The anatomy of a DQG certificate for quartet CoO₂, (13e, 10o)

The model geometry, chosen for the quartet, is C2v, with these bond lengths in Å: each Co–O 1.60. Angle: O1–Co–O2 119°. H is the Coulomb Hamiltonian of 13 electrons in the 10 natural orbitals of a ⁴B₂ CASSCF/cc-pVDZ solution, with 15 inner orbitals (8 a₁, 2 b₁, 5 b₂) kept full. This finite model is defined by its integrals in double precision, and its lower bounds say nothing about the continuum.

Orbitals (C2v labels; main atomic weights; outer means beyond the valence shells):
1 (a₁): mixed; O 2p 77%, Co 3d 21%
2 (a₂): π(Co–O); Co 3d 54%, O 2p 46%
3 (b₁): π(Co–O); O 2p 82%, Co 3d 17%
4 (b₂): σ(Co–O); Co 3d 57%, O 2p 41%
5 (a₁): nonbonding; O 2p 96%
6 (a₂): π*(Co–O); O 2p 54%, Co 3d 45%
7 (b₁): π*(Co–O); Co 3d 83%, O 2p 16%
8 (a₁): π*(Co–O); Co 3d 73%, O 2p 18%
9 (b₂): σ*(Co–O); O 2p 58%, Co 3d 40%
10 (a₁): partly outer Co s

The determinant Φ with occupations |2222211100⟩ and unpaired spins up lies at −1530.8212 hartree. E is H's lowest quartet eigenvalue, in millihartree (mEh) from there, and −E will be called the correlation energy. Which spin and symmetry blocks of the D, Q and G conditions carry the lower bound, and which squares hold its slack?

Energy bounds are rounded outwards (lower ones down, upper ones up). The gaps and percentages that follow come from the printed numbers, except the channels' shares in Φ and Ψ, which are rounded to add up to 100%.

⟨H⟩ is linear in the one- and two-electron density matrices (the moments), so its minimum under conditions that every state obeys is a lower bound, here certified in interval arithmetic. The minimizing moments are called the optimum. With annihilators a, occupations n = a†a and their total N, ⟨B†B⟩ ≥ 0 for any linear combination B of monomials aa (D), a†a† (Q) or a†a (G). The moments are averaged over the quartet (Φ's and Ψ's below, too), and obey the sum rules ⟨S²⟩ = 15/4 and ⟨X(N − 13)⟩ = 0 for X = 1 or a†a. So the 13 electrons form 45/2 singlet and 111/2 triplet pairs, and the 7 holes 6 and 15. The singlet operators are P(p,q) = (a_p↑a_q↓ + a_q↑a_p↓)/√2, P(p,p) = a_p↑a_p↓ and C(p,q) = (a†_p↑a_q↑ + a†_p↓a_q↓)/√2, and the triplets are represented by R(p,q) = a_p↑a_q↑ and M(p,q) = a†_p↑a_q↓. Each condition thus splits into a singlet and a triplet channel, which are matrices with a row for each operator.

Full CI (2,320 ⁴B₂ functions) gives a state Ψ with the leading weights |2222211100⟩ 0.721, |2212121110⟩ 0.050, |2222011120⟩ 0.033, |2121221110⟩ 0.026, |2220211120⟩ 0.020, |2221211110⟩ 0.019 and occupations 1.967, 1.917, 1.890, 1.827, 1.809, 1.137, 1.052, 1.024, 0.351, 0.027. Another quartet lies only about 37 mEh higher, so an optimum may resemble a mixture of states more than Ψ. Ψ proves E ≤ −269.1 and is numerically exact, so a lower bound's gap to that is its own slack. DQG gives E ≥ −328.6 in 1.0 s, a gap of 59.5 mEh, or 22% of the correlation energy.

The multipliers found write H − L = Σ w B†B, with L the bound and w ≥ 0 in mEh, up to the sum rules and the spin average. So in Φ the squares add up to −L = 328.6 mEh. These are the largest, with the leading terms of each normalized B (all such details are uncertified).
block | terms of B that annihilate Φ | its other terms | w | ⟨B†B⟩ in Φ | product
G singlet A₁ | 0.43 C(4,9) + 0.38 C(2,6) − 0.32 C(1,8) + … | 0.27 C(7,7) + 0.25 C(8,8) + 0.23 C(6,2) + 0.22 C(9,4) − 0.21 C(5,5) + … | 1751 | 0.11 | 193
G singlet B₂ | 0.49 C(5,9) + 0.37 C(3,6) − 0.32 C(9,10) + … | 0.22 C(9,5) + 0.20 C(6,3) − 0.07 C(7,2) + 0.05 C(10,4) + … | 1010 | 0.076 | 76.8
Q singlet A₁ | 0.51 P†(3,3) + 0.42 P†(2,2) + 0.37 P†(5,5) + … | 0.20 P†(9,9) + 0.06 P†(10,10) + … | 234 | 0.042 | 9.83
That is 85% of the sum.

In Ψ they add up to the gap, and the bound would be exact if every B annihilated Ψ. These are the largest there.
block | terms of B that annihilate Φ | its other terms | w | ⟨B†B⟩ in Ψ | product
G singlet A₁ | 0.43 C(4,9) + 0.38 C(2,6) − 0.32 C(1,8) + … | 0.27 C(7,7) + 0.25 C(8,8) + 0.23 C(6,2) + 0.22 C(9,4) − 0.21 C(5,5) + … | 1751 | 0.0053 | 9.28
G singlet B₂ | 0.49 C(5,9) + 0.37 C(3,6) − 0.32 C(9,10) + … | 0.22 C(9,5) + 0.20 C(6,3) − 0.07 C(7,2) + 0.05 C(10,4) + … | 1010 | 0.0049 | 4.95
G singlet B₁ | 0.44 C(7,10) + 0.40 C(2,9) − 0.36 C(8,7) + … | 0.14 C(9,6) + 0.09 C(6,4) + 0.07 C(7,1) + 0.05 C(9,2) + 0.05 C(7,5) + … | 142 | 0.027 | 3.83
G triplet A₁ | 0.65 M(10,10) − 0.44 M(8,10) − 0.42 M(1,8) + … | −0.02 M(9,4) − 0.02 M(6,6) + 0.01 M(8,8) − 0.01 M(10,1) + … | 328 | 0.0076 | 2.49
That is 35% of the sum.

Each channel's share of those two sums, over all its squares before rounding, and the bound without it:
channel | rows | in Φ | in Ψ | E ≥ without it | factor on the gap
D singlet | 55 | 1% | 2% | −330.1 | ×1.03
D triplet | 45 | < 1% | < 1% | −328.6 | ×1.00
Q singlet | 55 | 11% | 16% | −409.5 | ×2.36
Q triplet | 45 | 2% | 7% | −343.8 | ×1.26
G singlet | 100 | 84% | 62% | −2196 | ×32.4
G triplet | 100 | 2% | 13% | −345.1 | ×1.28

Without the G singlet, the optimum violates G, for example on orbitals 9 [σ*(Co–O)] and 10 [partly outer Co s]. Take B₁ = a†₁₀↑a₉↑ and B₂ = a†₁₀↓a₉↓.
rounded mean of | Ψ | optimum
B₁†B₁ = n₉↑(1−n₁₀↑) = n₉↑ − n₉↑n₁₀↑ | 0.173 | −0.008
B₂†B₂ = n₉↓(1−n₁₀↓) = n₉↓ − n₉↓n₁₀↓ | 0.173 | −0.008
B₁†B₂ = a†₉↑a₁₀↑a†₁₀↓a₉↓ = −a†₉↑a†₁₀↓a₁₀↑a₉↓ | 0.004 | −0.103
The last column's −0.008 for B₁ is already impossible, and the cross term makes it worse. For B = B₁ + B₂, ⟨B†B⟩ = −0.008 − 0.008 − 2×0.103 = −0.222, against 0.354 in Ψ.

Without the Q singlet, the optimum violates Q, for example on orbital 8 [π*(Co–O)]. For B = a†₈↑a†₈↓, B†B = (1−n₈↑)(1−n₈↓) = 1 − n₈↑ − n₈↓ + n₈↑n₈↓ has the mean 0.007 in Ψ, but −0.093 in that optimum.

Without the G triplet, the optimum violates G, for example on orbital 10 [partly outer Co s]. For B = a†₁₀↑a₁₀↓, B†B = (1−n₁₀↑)n₁₀↓ = n₁₀↓ − n₁₀↑n₁₀↓ has the mean 0.012 in Ψ, but −0.030 in that optimum.

Without the Q triplet, the optimum violates Q, for example on orbitals 4 [σ(Co–O)] and 9 [σ*(Co–O)]. For B = a†₄↑a†₉↑, B†B = (1−n₄↑)(1−n₉↑) = 1 − n₄↑ − n₉↑ + n₄↑n₉↑ has the mean 0.010 in Ψ, but −0.031 in that optimum.

Dropping a single symmetry block of G gives these lower bounds, and factors on the gap.
symmetry | rows | singlet | triplet
A₁ | 28 | −2144 (×31.5) | −340.8 (×1.21)
A₂ | 24 | −339.9 (×1.19) | −332.3 (×1.06)
B₁ | 24 | −355.1 (×1.45) | −329.5 (×1.02)
B₂ | 24 | −663 (×6.62) | −332.8 (×1.07)